Hydrogen near a hard wall

Let r₁ and r₂ be the distances from z = −0.25 and z = 0.25 on the axis. An electron is kept to z > 0, with ψ = 0 on the boundary and H = −½∇² − 1/r₂, in atomic units. Enclose E, the lowest level with L_z = 0, in the 3D continuum.

Bounds are rounded outwards (lower ones down, upper ones up), as are the least and greatest ratios before they are added. Gaps come from the printed numbers.

Removing the wall gives E ≥ −1/2. Moving it up to the nucleus instead gives E ≤ −1/8.

With ξ, η = (r₁ ± r₂)/0.5 and ψ = f(ξ)g(η), 2r₁r₂(H − ε)ψ/ψ = α(ξ) + β(η), where
  αf = (1 − ξ²)f″ − 2ξf′ − (0.125εξ² + ½ξ)f,
  βg = (η² − 1)g″ + 2ηg′ + (0.125εη² − ½η)g.
For positive f and g that vanish at the wall, min α + min β ≥ 0 proves E ≥ ε, and max α + max β ≤ 0 proves E ≤ ε, since (H − ε)ψ/ψ then has one sign (Barta). Write ε = −p²/0.125. Put t = (ξ − 1)/(ξ + 1) in f and η = 1 − t in g, with derivatives in t from now on. The form f = e^(−pξ)(ξ + 1)^σ u(t), with σ = 0.25/p − 1, keeps α bounded. When a quotient's numerator and denominator are expanded in t^j(1 − t)^(n − j), it is a weighted mean of the ratios of their coefficients.

At p = 0.136:
  289αu = −(289t − 578t² + 289t³)u″ − (289 − 250.716t − 195.5t²)u′ − (302.796656 + 203.0625t)u,
  u = 2 + t,
  α = (−894.593312 − 458.205656t − 7.5625t²)/[289(2 + t)],
  with ratios −894.593312/578 ≈ −1.5477, −2247.39228/1445 ≈ −1.5553, −1360.361468/867 ≈ −1.5690.
  βg = −(2t − t²)g″ − (2 − 2t)g′ − (0.518496 − 0.536992t + 0.018496t²)g, and a finite β needs g″(1) = 0,
  g = (1 − t)(50 − 3t + t³) = 50 − 53t + 3t² + t³ − t⁴,
  β = (80.0752 + 4.405088t − 26.535776t² + 19.536992t³ + 0.536992t⁴ − 0.018496t⁵)/(50 − 3t + t³),
  with ratios 80.0752/50 ≈ 1.6015, 404.781088/247 ≈ 1.6388, 791.836576/488 ≈ 1.6226, 767.112192/483 ≈ 1.5882, 378/240 ≈ 1.5750, 78/48 ≈ 1.6250.
Since −1.570 + 1.575 > 0, E ≥ −0.14797.

At p = 0.133:
  17689αu = −(17689t − 35378t² + 17689t³)u″ − (17689 − 13666.548t − 13433t²)u′ − (19387.325279 + 13689t)u,
  u = 3 + 2t,
  α = (−93539.975837 − 52508.554558t − 512t²)/[17689(3 + 2t)],
  with ratios −93539.975837/53067 ≈ −1.763, −239588.506232/141512 ≈ −1.693, −146560.530395/88445 ≈ −1.657.
  βg = −(2t − t²)g″ − (2 − 2t)g′ − (0.517689 − 0.535378t + 0.017689t²)g,
  g = (1 − t)(50 − 3t + t³) = 50 − 53t + 3t² + t³ − t⁴,
  β = (80.11555 + 4.321967t − 26.490584t² + 19.535378t³ + 0.535378t⁴ − 0.017689t⁵)/(50 − 3t + t³),
  with ratios 80.11555/50 ≈ 1.602, 404.899717/247 ≈ 1.639, 791.952784/488 ≈ 1.623, 767.150928/483 ≈ 1.588, 378/240 ≈ 1.575, 78/48 ≈ 1.625.
Since −1.65 + 1.64 < 0, E ≤ −0.14151.

Polynomials fitted to flatten α and β do better, and are checked exactly. Numerical solutions guide the fits and each ε. The ranges are taken at ε ≈ E, and gaps are relative to the free level's binding 1/2.
degree | range of α | range of β | lower | upper | relative gap | seconds
2 | 2.4e-4 | 0.52 | −0.155 | −0.122 | 0.066 | 0.1
3 | 3.1e-5 | 0.12 | −0.1479 | −0.1405 | 0.015 | 0.1
4 | 5.7e-6 | 0.031 | −0.1459 | −0.1440 | 0.0038 | 0.1
6 | 5.4e-7 | 0.0012 | −0.145014 | −0.144943 | 1.4e-4 | 0.1
8 | 6.1e-8 | 4.3e-5 | −0.1449810 | −0.1449783 | 5.4e-6 | 0.2
11 | 3.9e-9 | 2.8e-7 | −0.144979710 | −0.144979692 | 3.6e-8 | 0.2
α and β approach the separation constants −1.613 and 1.613 (uncertified).

Varying the nucleus's z:
nucleus's z | lower | upper
0.175 | −0.13788 | −0.13787
0.225 | −0.14248 | −0.14247
0.25 | −0.14498 | −0.14497
0.35 | −0.15665 | −0.15664